Five strictly correlated electrons in a Gaussian dot with a dome-shaped core

In the continuous plane, five electrons have a density ρ that is the sum of a part ∝ √(1 − r²/4) for r < 2, holding 2, and a part ∝ exp(−r²/25), holding 3. Pairs at distance d repel with w = exp(−d/5)/d. V is the least mean repulsion of any plan, a joint distribution of the 5 positions with density ρ.

Bounds on V are rounded outwards (lower ones down, upper ones up), and percentages come from the printed numbers unless stated otherwise.

A first bound uses only ∫r²ρ = 2·1.6 + 3·25 = 78.2. As Σ_{i<j} d² = 5Σ|r_i|² − |Σr_i|², the mean d² of the 10 pairs is at most (1/2)·78.2 = 39.1, and since w is falling and convex in d², V is at least 10 times w at that d²: V ≥ 0.45.

Upper bounds. The mean number N(r) within r is 1, 2, … at r = 1.11, 1.68, 3.18, 5.24. Cut ρ into 2000 thin annuli of equal weight, deal them into 400 equally likely configurations, optimize each one's angles and rotate it at random. Placing electrons at N(r) = t, 1 + t, 2 + t, … for 0 < t < 1 gives V ≤ 1.2003, the zigzag t, 2 − t, 2 + t, 4 − t, 4 + t gives 1.1600, and annealing the deal gives 1.1483 (9 s).

Lower bounds. Suppose w ≥ g = u(r) + u(r′) + Σ_{l≤L} K_l(r, r′) cos lθ at all radii and mutual angles θ, where each kernel K_l is positive semidefinite. Summed over all pairs and self-pairs, its term is a sum of squared multipole moments, which average at least those of ρ (zero for l > 0). So V ≥ 4∫ρu + ½∬ρρK₀ − ½Σ∫ρK_l(r, r). A semidefinite program finds g in 18 radial splines, and interval arithmetic checks it everywhere, lowering it slightly where needed. Gaps to the best plan are relative to its repulsion:
L | unknowns | V ≥ | gap | time | g at r = r′ = 2.1
0 | 171 | 0.8918 | 22% | 5 s | 0.101
1 | 342 | 1.1242 | 2.1% | 8 s | 0.172 + 0.084 cos θ
2 | 513 | 1.1408 | 0.65% | 9 s | 0.194 + 0.112 cos θ + 0.016 cos 2θ
3 | 684 | no gain | 0.65% | 10 s | 0.194 + 0.112 cos θ + 0.016 cos 2θ
4 | 855 | 1.1412 | 0.62% | 9 s | 0.194 + 0.112 cos θ + 0.016 cos 2θ
6 | 1197 | 1.1413 | 0.61% | 18 s | 0.194 + 0.111 cos θ + 0.016 cos 2θ
8 | 1539 | no gain | 0.61% | 25 s | 0.194 + 0.112 cos θ + 0.016 cos 2θ
Terms of g under 0.0005 in size are left out.

So 1.1413 ≤ V ≤ 1.1483. What follows is uncertified. In the best plan, multipole fluctuations account for 6% of the unrounded gap (l = 0), 9% (l = 1), 6% (l = 2) and 3% (l = 4). The rest is any other l, w − g on the plan's pairs, and discretization.

The bound's derivative approximates the Kantorovich potential v = δV/δρ; a trap −v would balance the repulsion. The last three columns are averages over the best plan, for an electron at r and for the count within r:
r | N(r) | ρ | v − v(8.2) | outward force | distance to nearest neighbour | count's variance
0.48 | 0.20 | 0.27 | 1.06 | 0.21 | 1.9 | 0.16
0.85 | 0.60 | 0.25 | 0.969 | 0.28 | 2.1 | 0.24
1.2 | 1.14 | 0.23 | 0.867 | 0.30 | 2.0 | 0.12
1.4 | 1.50 | 0.21 | 0.806 | 0.31 | 2.1 | 0.25
1.7 | 2.04 | 0.16 | 0.715 | 0.30 | 2.3 | 0.26
2.1 | 2.49 | 0.032 | 0.601 | 0.26 | 2.3 | 0.31
3.1 | 2.96 | 0.026 | 0.389 | 0.17 | 2.9 | 0.16
4.1 | 3.47 | 0.019 | 0.247 | 0.12 | 3.9 | 0.25
5.1 | 3.94 | 0.013 | 0.150 | 0.081 | 4.7 | 0.25
6.3 | 4.39 | 0.0078 | 0.0726 | 0.052 | 5.7 | 0.24
8.2 | 4.80 | 0.0026 | 0 | 0.028 | 6.8 | 0.16

How closely the rounded series for g follow w at r = r′ = 2.1:
θ | w | L = 1 | L = 2 | L = 4 | L = 8
15° | 1.635 | 0.253 | 0.316 | 0.316 | 0.316
30° | 0.740 | 0.245 | 0.299 | 0.299 | 0.299
45° | 0.451 | 0.231 | 0.273 | 0.273 | 0.273
60° | 0.313 | 0.214 | 0.242 | 0.242 | 0.242
75° | 0.235 | 0.194 | 0.209 | 0.209 | 0.209
90° | 0.186 | 0.172 | 0.178 | 0.178 | 0.178
105° | 0.154 | 0.150 | 0.151 | 0.151 | 0.151
120° | 0.133 | 0.130 | 0.130 | 0.130 | 0.130
150° | 0.110 | 0.099 | 0.105 | 0.105 | 0.105
180° | 0.103 | 0.088 | 0.098 | 0.098 | 0.098

Each program's dual is a relaxed pair distribution. In any plan 5 + 2⟨Σ_{i<j} cos lθ⟩ is a mean square, but these distributions need to keep it nonnegative only for l ≤ L:
l | L = 1 | L = 2 | L = 4 | L = 8 | plan
1 | 0.6 | 0.6 | 0.5 | 0.5 | 0.6
2 | −8 | 1.6 | 1.5 | 1.5 | 1.2
3 | 13 | 6 | 4 | 5 | 3
4 | 8 | 9 | 8 | 7 | 9
5 | 1.4 | 0.3 | −0.4 | 1.2 | 1.1
6 | 8 | 13 | 11 | 9 | 11

Some of the plan's configurations, as radii and angles from the outermost, with their repulsion before rounding:
9.1 at 0°, 3.3 at 140°, 2.6 at 269°, 1.7 at 26°, 0.34 at 187°: repulsion 1.10
4.5 at 0°, 3.9 at 96°, 3.4 at 263°, 1.3 at 176°, 0.59 at 1°: repulsion 1.17
5.5 at 0°, 5.0 at 103°, 1.7 at 284°, 1.6 at 180°, 0.77 at 48°: repulsion 1.20
5.8 at 0°, 5.3 at 110°, 1.7 at 287°, 1.5 at 180°, 0.92 at 50°: repulsion 1.18
6.7 at 0°, 4.9 at 117°, 1.7 at 289°, 1.2 at 181°, 1.1 at 45°: repulsion 1.16